Temple's inequality by Wick ordering in three dimensions

(a) A particle in three dimensions has H = −∇² + V with V = 2x⁴ − 2x²y² + y⁴/2 + y²z²/2 + 4x² + y² + z² (ħ²/2m = 1). E₀ is its lowest energy. Enclose E₀ from the mean and variance of H in a Gaussian.
(b) As in (a), with V = 2x⁴ − 2x²y² + y⁴/2 + y²z² + 4x² + y² + z².
(c) As in (a), with V = 2x⁴ − 2x²y² + y⁴/2 + 2y²z² + 4x² + y² + z².

Bounds are rounded outwards (lower ones down, upper ones up), and energy variances are rounded up. Gaps and percentages come from the rounded numbers as printed.

(a) The ground state is unchanged by every reversal of coordinates that keeps V; let E₁ be the next such level. With V₀ = 4x² + y² + z²,
  V − V₀ = 2(x² − y²/2)² + y²z²/2
V₀'s first such excited state is the one that grows as y² times its Gaussian, at 2 + 1 + 1 + 2 + 2 = 8, so E₁ ≥ 8 = ρ. If E₁ ≥ ρ, then (H − E₀)(H − ρ) ≥ 0, so a state of mean energy η < ρ and variance σ² gives Temple's bounds η − σ²/(ρ − η) ≤ E₀ ≤ η.

If a Gaussian φ² gives x the variance α, the Wick powers :x²: = x² − α, :x³: = x³ − 3αx and :x⁴: = x⁴ − 6αx² + 3α² are orthogonal, with ⟨(:xⁿ:)²⟩ = n!αⁿ. Mixed powers are their products. In them, the constant term of Hφ/φ is η and the rest gives σ².

Take φ = e^(−3x²/2 − y² − z²/2), with variances (1/6, 1/4, 1/2). Then
  Hφ/φ = 2x⁴ − 2x²y² + y⁴/2 + y²z²/2 − 5x² − 3y² + 6
    = 2:x⁴: − 2:x²y²: + (1/2):y⁴: + (1/2):y²z²: − (7/2):x²: − (7/3):y²: + (1/8):z²: + 149/32
  σ² = 2²(1/54) + 2²(1/144) + (1/2)²(3/32) + (1/2)²(1/16) + (7/2)²(1/18) + (7/3)²(1/8) + (1/8)²(1/2) ≤ 1.51
with 45% of that from :x²:. So η = 149/32 and E₀ ≥ 149/32 − 1.51/(8 − 149/32) > 4.204.

Take φ = e^(−5x²/4 − 3y²/4 − z²/2), with variances (1/5, 1/3, 1/2). Then
  Hφ/φ = 2x⁴ − 2x²y² + y⁴/2 + y²z²/2 − 9x²/4 − 5y²/4 + 5
    = 2:x⁴: − 2:x²y²: + (1/2):y⁴: + (1/2):y²z²: − (31/60):x²: − (2/5):y²: + (1/6):z²: + 449/100
  σ² = 2²(24/625) + 2²(4/225) + (1/2)²(8/27) + (1/2)²(1/9) + (31/60)²(2/25) + (2/5)²(2/9) + (1/6)²(1/2) ≤ 0.398
with 39% of that from :x⁴:. So η = 449/100 and E₀ ≥ 449/100 − 0.398/(8 − 449/100) > 4.376.

So 4.376 ≤ E₀ ≤ 4.490, a gap of 2.6% of the zero-point energy. Numerically (uncertified) E₀ ≈ 4.4558. On the same scale the lower bounds 4.204 and 4.376 miss it by 5.7% and 1.8%, and the upper bounds 4.657 and 4.490 by 4.5% and 0.77%.

(b) With V₀ = 4x² + y² + z²,
  V − V₀ = 2(x² − y²/2)² + y²z²
V₀'s first such excited state is the one that grows as y² times its Gaussian, at 2 + 1 + 1 + 2 + 2 = 8, so E₁ ≥ 8 = ρ.

Take φ = e^(−3x²/2 − y² − z²/2), with variances (1/6, 1/4, 1/2). Then
  Hφ/φ = 2x⁴ − 2x²y² + y⁴/2 + y²z² − 5x² − 3y² + 6
    = 2:x⁴: − 2:x²y²: + (1/2):y⁴: + :y²z²: − (7/2):x²: − (25/12):y²: + (1/4):z²: + 151/32
  σ² = 2²(1/54) + 2²(1/144) + (1/2)²(3/32) + (1/16) + (7/2)²(1/18) + (25/12)²(1/8) + (1/4)²(1/2) ≤ 1.45
with 47% of that from :x²:. So η = 151/32 and E₀ ≥ 151/32 − 1.45/(8 − 151/32) = 71851/16800 > 4.276.

Take φ = e^(−5x²/4 − 3y²/4 − 5z²/8), with variances (1/5, 1/3, 2/5). Then
  Hφ/φ = 2x⁴ − 2x²y² + y⁴/2 + y²z² − 9x²/4 − 5y²/4 − 9z²/16 + 21/4
    = 2:x⁴: − 2:x²y²: + (1/2):y⁴: + :y²z²: − (31/60):x²: − (1/4):y²: − (11/48):z²: + 913/200
  σ² = 2²(24/625) + 2²(4/225) + (1/2)²(8/27) + (16/225) + (31/60)²(2/25) + (1/4)²(2/9) + (11/48)²(8/25) ≤ 0.422
with 36% of that from :x⁴:. So η = 913/200 and E₀ ≥ 913/200 − 0.422/(8 − 913/200) > 4.442.

So 4.442 ≤ E₀ ≤ 4.565, a gap of 2.7% of the zero-point energy. Numerically (uncertified) E₀ ≈ 4.5320. On the same scale the lower bounds 4.276 and 4.442 miss it by 5.6% and 2.0%, and the upper bounds 4.719 and 4.565 by 4.1% and 0.73%.

(c) With V₀ = 4x² + y² + z²,
  V − V₀ = 2(x² − y²/2)² + 2y²z²
V₀'s first such excited state is the one that grows as y² times its Gaussian, at 2 + 1 + 1 + 2 + 2 = 8, so E₁ ≥ 8 = ρ.

Take φ = e^(−3x²/2 − y² − z²/2), with variances (1/6, 1/4, 1/2). Then
  Hφ/φ = 2x⁴ − 2x²y² + y⁴/2 + 2y²z² − 5x² − 3y² + 6
    = 2:x⁴: − 2:x²y²: + (1/2):y⁴: + 2:y²z²: − (7/2):x²: − (19/12):y²: + (1/2):z²: + 155/32
  σ² = 2²(1/54) + 2²(1/144) + (1/2)²(3/32) + 2²(1/16) + (7/2)²(1/18) + (19/12)²(1/8) + (1/2)²(1/2) ≤ 1.5
with 45% of that from :x²:. So η = 155/32 and E₀ ≥ 155/32 − 1.5/(8 − 155/32) = 14119/3232 > 4.368.

Take φ = e^(−5x²/4 − 3y²/4 − 3z²/4), with variances (1/5, 1/3, 1/3). Then
  Hφ/φ = 2x⁴ − 2x²y² + y⁴/2 + 2y²z² − 9x²/4 − 5y²/4 − 5z²/4 + 11/2
    = 2:x⁴: − 2:x²y²: + (1/2):y⁴: + 2:y²z²: − (31/60):x²: + (1/60):y²: − (7/12):z²: + 4241/900
  σ² = 2²(24/625) + 2²(4/225) + (1/2)²(8/27) + 2²(4/81) + (31/60)²(2/25) + (1/60)²(2/9) + (7/12)²(2/9) ≤ 0.594
with 33% of that from :y²z²:. So η = 4241/900 and E₀ ≥ 4241/900 − 0.594/(8 − 4241/900) > 4.531.

So 4.531 ≤ E₀ ≤ 4.713, a gap of 3.9% of the zero-point energy. Numerically (uncertified) E₀ ≈ 4.6612. On the same scale the lower bounds 4.368 and 4.531 miss it by 6.3% and 2.8%, and the upper bounds 4.844 and 4.713 by 3.9% and 1.1%.